The one-dimensional soft-Coulomb model of [He–H–Li–H]³⁺

Four electrons on a continuous line repel by w(r) = 1/√(r² + 1), in atomic units. Fixed nuclei of charges 2, 1, 3 and 1 at x = −3, −1, 1 and 3 attract each with v(x) = −2/√((x + 3)² + 1) − 1/√((x + 1)² + 1) − 3/√((x − 1)² + 1) − 1/√((x − 3)² + 1). E is the lowest singlet, and E′ the lowest triplet. Nuclear repulsion is not included.

Bounds, including those on v, orbital energies and Onsager's cost, are rounded outwards (lower ones down, upper ones up). Gaps and the percentage recovered come from the printed numbers.

Cutting the line at ±10 with Neumann conditions can only lower E, and v ≥ −0.742 outside. With one, two, three or four electrons out there, their repulsion dropped and the rest bounded as below, the energy is at least −9.288 − 0.742 = −10.030, −6.897 − 2 × 0.742 = −8.381, −3.810 − 3 × 0.742 = −6.036 or −4 × 0.742 = −2.968. So a lower bound for |x| < 10 holds on the whole line, up to −10.030.

At the nuclei, v(−3) = −2 − 1/√5 − 3/√17 − 1/√37 = −3.339, v(−1) = −2/√5 − 1 − 3/√5 − 1/√17 = −3.479, v(1) = −2/√17 − 1/√5 − 3 − 1/√5 = −4.379 and v(3) = −2/√37 − 1/√17 − 3/√5 − 1 = −2.913. Inside the cuts, orbitals 1 to 6 have energies of at least −3.810, −3.175, −2.807, −2.381, −1.917, −1.531. Dropping w gives E ≥ −2 × 3.810 − 2 × 3.175 = −13.970.

Onsager: w is positive definite, so the four electrons with countercharges 1, 0.9, 1.4 and 0.5 at −3, −1, 1 and 3 have energy ≥ 0, self-terms included. In place of their repulsion, v becomes −1/√((x + 3)² + 1) − 0.1/√((x + 1)² + 1) − 1.6/√((x − 1)² + 1) − 0.5/√((x − 3)² + 1), at a cost of ½(4 + 1² + 0.9² + 1.4² + 0.5²)w(0) + 2.86w(2) + 1.85w(4) + 0.5w(6) ≤ 5.820. The new levels inside the cuts give E ≥ −2 × 1.703 − 2 × 1.275 − 5.820 = −11.776, recovering 76% of w's effect (about 2.89).

A preliminary trial state gives E ≤ −11.07. Bazley's inequality w ≥ P[P(w + c)⁻¹P]⁻¹P − c holds for any projection P and shift c > 0. If P keeps the orbital products with energy under the cutoff −11.07 + 6c, all others stay at or above −11.07, and a finite matrix gives the bound. Projected singly, the pairs in the orbitals (1,1,2,2), even or odd under exchange, would trade means for harmonic means:
pair | number | ⟨w⟩ | 1/⟨1/(w + 0.1)⟩ − 0.1
(1,1) even | 1 | 0.759 | 0.701
(1,2) odd | 3 | 0.492 − 0.070 ≈ 0.422 | 0.379
(1,2) even | 1 | 0.492 + 0.070 ≈ 0.562 | 0.468
(2,2) even | 1 | 0.587 | 0.473
First order is about −13.970 + 0.759 + 3 × 0.422 + 0.562 + 0.587 ≈ −10.796. The cutoff −10.47 keeps 89 singlets and gives −11.091. The best trial state's main configurations in the first eight orbitals have these uncertified weights.
orbitals | energy | in that matrix's lowest state | in the best trial state
(1,1,2,2) | −2 × 3.810 − 2 × 3.175 = −13.970 | 0.6891 | 0.6864
(1,1,2,3) | −2 × 3.810 − 3.175 − 2.807 = −13.602 | 0.1467 | 0.1465
(1,1,2,4) | −2 × 3.810 − 3.175 − 2.381 = −13.176 | 0.0933 | 0.0936
(1,2,2,3) | −3.810 − 2 × 3.175 − 2.807 = −12.967 | 0.0439 | 0.0440
(1,2,3,3) | −3.810 − 3.175 − 2 × 2.807 = −12.599 | 0.0049 | 0.0052
(1,2,2,4) | −3.810 − 2 × 3.175 − 2.381 = −12.541 | 0.0041 | 0.0047
(1,1,2,6) | −2 × 3.810 − 3.175 − 1.531 = −12.326 | 0.0029 | 0.0030
all others | – | 0.0151 | 0.0166

Rayleigh–Ritz with walls at ±10 gives upper bounds, and gaps are relative to w's effect, 2.89.
c | cutoff | Neumann states | lower | upper | gap | time
0.1 | −10.47 | 89 | −11.091 | −11.079 | 0.42% | 0.11 s
0.3 | −9.27 | 252 | −11.0838 | −11.0800 | 0.13% | 0.20 s
0.7 | −6.87 | 1237 | −11.08123 | −11.08046 | 0.027% | 1.6 s
With fewer states, Neumann cuts at ±4 give −11.255 inside but only −11.850 outside, and walls there give −10.892. Neumann cuts at ±6 give −11.084 inside and −10.652 outside, and walls there give −11.078. Altogether −11.08123 ≤ E ≤ −11.08046.

The same method encloses the other state.
state | bound without w (inside the cuts) | main orbitals and weight | lower | upper | minus E
lowest triplet | −13.602 | (1,1,2,3), 82% | −10.8568 | −10.8549 | [0.22366, 0.22633]

Moving the four nuclei gives:
spacings | nuclear repulsion | that plus E | E′ − E
1, 1, 1 | 8w(1) + 7w(2) + 2w(3) = 9.4198 | [−4.2467, −4.2452] | [0.5581, 0.5628]
1.5, 1.5, 1.5 | 8w(1.5) + 7w(3) + 2w(4.5) = 7.0851 | [−5.1507, −5.1487] | [0.3669, 0.3713]
2, 2, 2 | 8w(2) + 7w(4) + 2w(6) = 5.604256 | [−5.47698, −5.47620] | [0.22366, 0.22633]
2.5, 2.5, 2.5 | 8w(2.5) + 7w(5) + 2w(7.5) = 4.6083 | [−5.5993, −5.5955] | [0.1380, 0.1460]
3.5, 3.5, 3.5 | 8w(3.5) + 7w(7) + 2w(10.5) = 3.3773 | [−5.6788, −5.6745] | [0.0602, 0.0716]
The total falls at each step outwards.